Free energy of the spin-½ Ising ferromagnet in a tilted field on the kagome lattice at T = 3

The infinite kagome lattice has sites A, B and C in each cell (x,y). The bonds are A–B, A–B(−1,0), A–C, A–C(0,−1), B–C, B–C(1,−1) and their translates, where a bare letter means cell 0. Each site has Pauli matrices X, Y, Z, and H is the sum of −ZᵢZⱼ over bonds and −Xᵢ − 2 Zᵢ over sites. Bound f = −T ln tr e^(−H/T) per site.

Bounds are rounded outwards (lower ones down, upper ones up). Gaps and their scale Δ come from the printed numbers, and Δ is rounded up.

Cover the lattice with copies of a tile of N sites. The product of their Gibbs states gives Nf ≤ −T ln tr e^(−H_tile/T) + ⟨cut bonds⟩ (Gibbs–Bogoliubov). For a lower bound, put bonds related by H's symmetries in one class, and divide each coupling in the tile by the share of its class that the tiles keep. H is then the mean of that tiling's symmetric images, and as f is concave in H, Nf is at least the scaled tile's free energy.

The tile 1 = A, 2 = B, 3 = C has these levels.
the characteristic polynomial has the factor E⁴ + 4E³ − 52E² + 144, and the levels are −9.373, −1.606, 1 − √5 (×2), 1.874, 1 + √5 (×2), 5.104
With them unrounded, the trace is e^(3.12433) + e^(0.5353) + 2e^(0.4120) + e^(−0.625) + 2e^(−1.079) + e^(−1.701) ≈ 28.870, and the cut bonds add −1.8446, so f ≤ −3.9776. Scaling 1–2, 1–3, 2–3 by 2 makes the trace e^(4.083333) + e^(0.4005) + 2e^(0.07869) + e^(−0.0382) + 2e^(−1.4120) + e^(−1.779) ≈ 64.618, so f ≥ −4.1685.

These are the bounds from the most compact tiles found, with times that leave out that search.
N | bonds kept | f ≥ | f ≤ | time
3 | 3 of 6 | −4.1685 | −3.9776 | 0.01 s
6 | 7 of 12 | −4.1625 | −4.0295 | 0.01 s
9 | 12 of 18 | −4.1729 | −4.0540 | 0.3 s

Now order the sites by y, then x, then letter. Give each a shield, a few earlier sites, and let h be its bonds to earlier sites plus its field. By strong subadditivity, f is at least the mean over sites of ⟨h⟩ − T[S(site and shield) − S(shield)]. Each term alone is at least −T ln λmax(R), where R is e^(−h/T) traced over the site.
A has the earlier neighbours B(−1,0), C(0,−1), and R has eigenvalues 2.112, 2.582 (×2), 4.206. Its shield then grows by C(1,−1), C(−1,0).
B has the earlier neighbours A, C(1,−1), and R has eigenvalues 2.112, 2.582 (×2), 4.206. Its shield then grows by C(2,−1), C(−1,0).
C has the earlier neighbours B, A, and R has eigenvalues 2.112, 2.582 (×2), 4.206. Its shield then grows by C(−1,0), C(2,−1).
So −ln(4.206 × 4.206 × 4.206) gives f ≥ −4.31. The Markov entropy decomposition instead minimizes that mean over density matrices that agree wherever their images under H's symmetries overlap, with shields grown to k sites. Its gap to the best tiling's f ≤ −4.0540 is given relative to Δ = 2.07, the most that the best lower bound lets f lie below −T ln 2.
k | unknown averages | f ≥ | gap/Δ | time
2 | 26 | −4.1461 | 4.4% | 0.08 s
3 | 192 | −4.1441 | 4.4% | 0.3 s
4 | 1053 | −4.1441 | 4.4% | 7 s

These are some uncertified averages in the density matrices that attain those bounds, with a dash where none of them holds the sites.
average | k = 2 | k = 3 | k = 4
⟨ZZ⟩ on A, B | 0.889 | 0.890 | 0.890
⟨X⟩ on A | 0.166 | 0.165 | 0.165
⟨Z⟩ on A | 0.936 | 0.940 | 0.940
⟨ZZ⟩ on A, C(1,−1) | 0.970 | 0.884 | 0.884
⟨ZZ⟩ on B(−1,0), C(1,−1) | – | 0.886 | 0.884
⟨ZZ⟩ on C(0,−1), C(1,−1) | – | 0.884 | 0.884
⟨ZZ⟩ on A, C(2,−1) | – | 0.915 | 0.886

For comparison, the high-temperature series −T ln 2 − (7/2)T⁻¹ − (26/3)T⁻² − (253/12)T⁻³ is no bound. It is set beside the bounds on f here.
T | k = 3 ≥ | tiles ≤ | series
12 | −8.684 | −8.651 | −8.682
6 | −5.074 | −4.994 | −5.081
3 | −4.145 | −4.054 | −4.990
3/2 | −4.084 | −4.062 | −13.472
3/4 | −4.084 | −4.070 | −70.569